Frustrating spins 1/2 on a polyhedron of 12 triangles and 1 hexagon

All 10 sites have spin s = 1/2. H = Σ J Sᵢ·Sⱼ over 21 bonds:
J = 3 on 3–5, 3–10, 5–9, 9–10
J = 2 on 1–2, 1–3, 1–4, 2–10, 4–5, 5–6, 6–7, 7–8, 7–9, 8–10
J = x on 2–3, 2–8, 3–4, 4–6, 5–10, 6–9, 8–9
As x rises from 0, bound the first point x* at which the ground state's total spin changes.

Bounds are rounded outwards (lower ones down, upper ones up), and the intercepts and slopes of the states' lines are rounded up. Percentages come from the printed bounds.

Write H = A + xB. For x ≤ 0, Lieb–Mattis applies to the sublattices {1,5,7,10} and {2,3,4,6,8,9}, of spins 4×1/2 = 2 and 6×1/2 = 3, so S = 1. Let E be the lowest energy with S = 1, and F that of the other 5 sectors. Certified diagonalization (<0.1 s) gives, at x = 0:
S | multiplets | energy ≥ | slope ⟨B⟩ ≤
0 | 42 | −10.917 | 0.081
1 | 90 | −12.057 | 1.501
2 | 75 | −9.253 | 1.576
3 | 35 | −5.504 | 1.530
4 | 9 | 0.082 | 1.543
The one sector left out has energy ≥ 7.999.

Split B into solvable pieces, with S(…) summing spins:
  0.5 S₂·S(3,8) ≥ −0.5×(1/2)×(1 + 1) = −0.5; likewise S₄·S(3,6), S₆·S(4,9) and S₈·S(2,9)
  0.5 S₃·S(2,4) ≥ −0.5×(1/2)×(1 + 1) = −0.5; likewise S₉·S(6,8)
  S₅·S₁₀ ≥ −(1/2)×(1/2 + 1) = −0.75
Pairs in several pieces get their full J: 2×0.5 = 1 on 2–3, 2–8 (and pairs equivalent by symmetry). So B ≥ −4×0.5 − 2×0.5 − 0.75 = −3.75. By Weyl, F ≥ −10.917 − 3.75x while E's state at x = 0 gives E ≤ −12.056 + 1.501x, so x* ≥ 1.139/5.251 ≥ 0.216.

E and F are concave, so they lie above their chords and below their states' lines ⟨A⟩ + x⟨B⟩. The spin holds while one of E's lines is under F's chords, and has changed once one of F's lines is under E's chords. A coarse scan first finds the spin changed at x = 1, so start there.
x = 1: E ≥ −10.659 with line −11.883 + 1.226x, and F ≥ −11.049 (S = 0) with line −10.715 − 0.333x.
  −11.883 + 1.226x minus F's chord is −0.966 at 0 and 0.392 at 1, so x* ≥ 1×0.966/1.358 ≥ 0.711.
  −10.715 − 0.333x minus E's chord is 1.342 at 0 and −0.389 at 1, so x* ≤ 1×1.342/1.731 ≤ 0.776.
x = 0.75: E ≥ −10.981 with line −11.986 + 1.341x, and F ≥ −10.978 (S = 0) with line −10.8 − 0.236x.
  [0, 0.75] is safe: at worst, at 0.75, −10.980 < −10.978.
  −11.986 + 1.341x minus F's chord is −0.00225 at 0.75 and 0.404 at 1, so x* ≥ 0.75 + 0.25×0.00225/0.40625 ≥ 0.7513.
  −10.8 − 0.236x minus E's chord is 0.004 at 0.75 and −0.377 at 1, so x* ≤ 0.75 + 0.25×0.004/0.381 ≤ 0.7527.

So 0.7513 ≤ x* ≤ 0.7527. The width is 0.19% of the lower end, and Weyl's bound reached 29% of that end. To first order in x, S = 0 would cross at (−10.917 + 12.057)/(1.501 − 0.081) ≈ 0.803. Classical spins start to cant near 0.883. Further diagonalization finds a ground state with S = 0 at x = 0.755, 1, 2, 3, 4, 6, 10 and 20.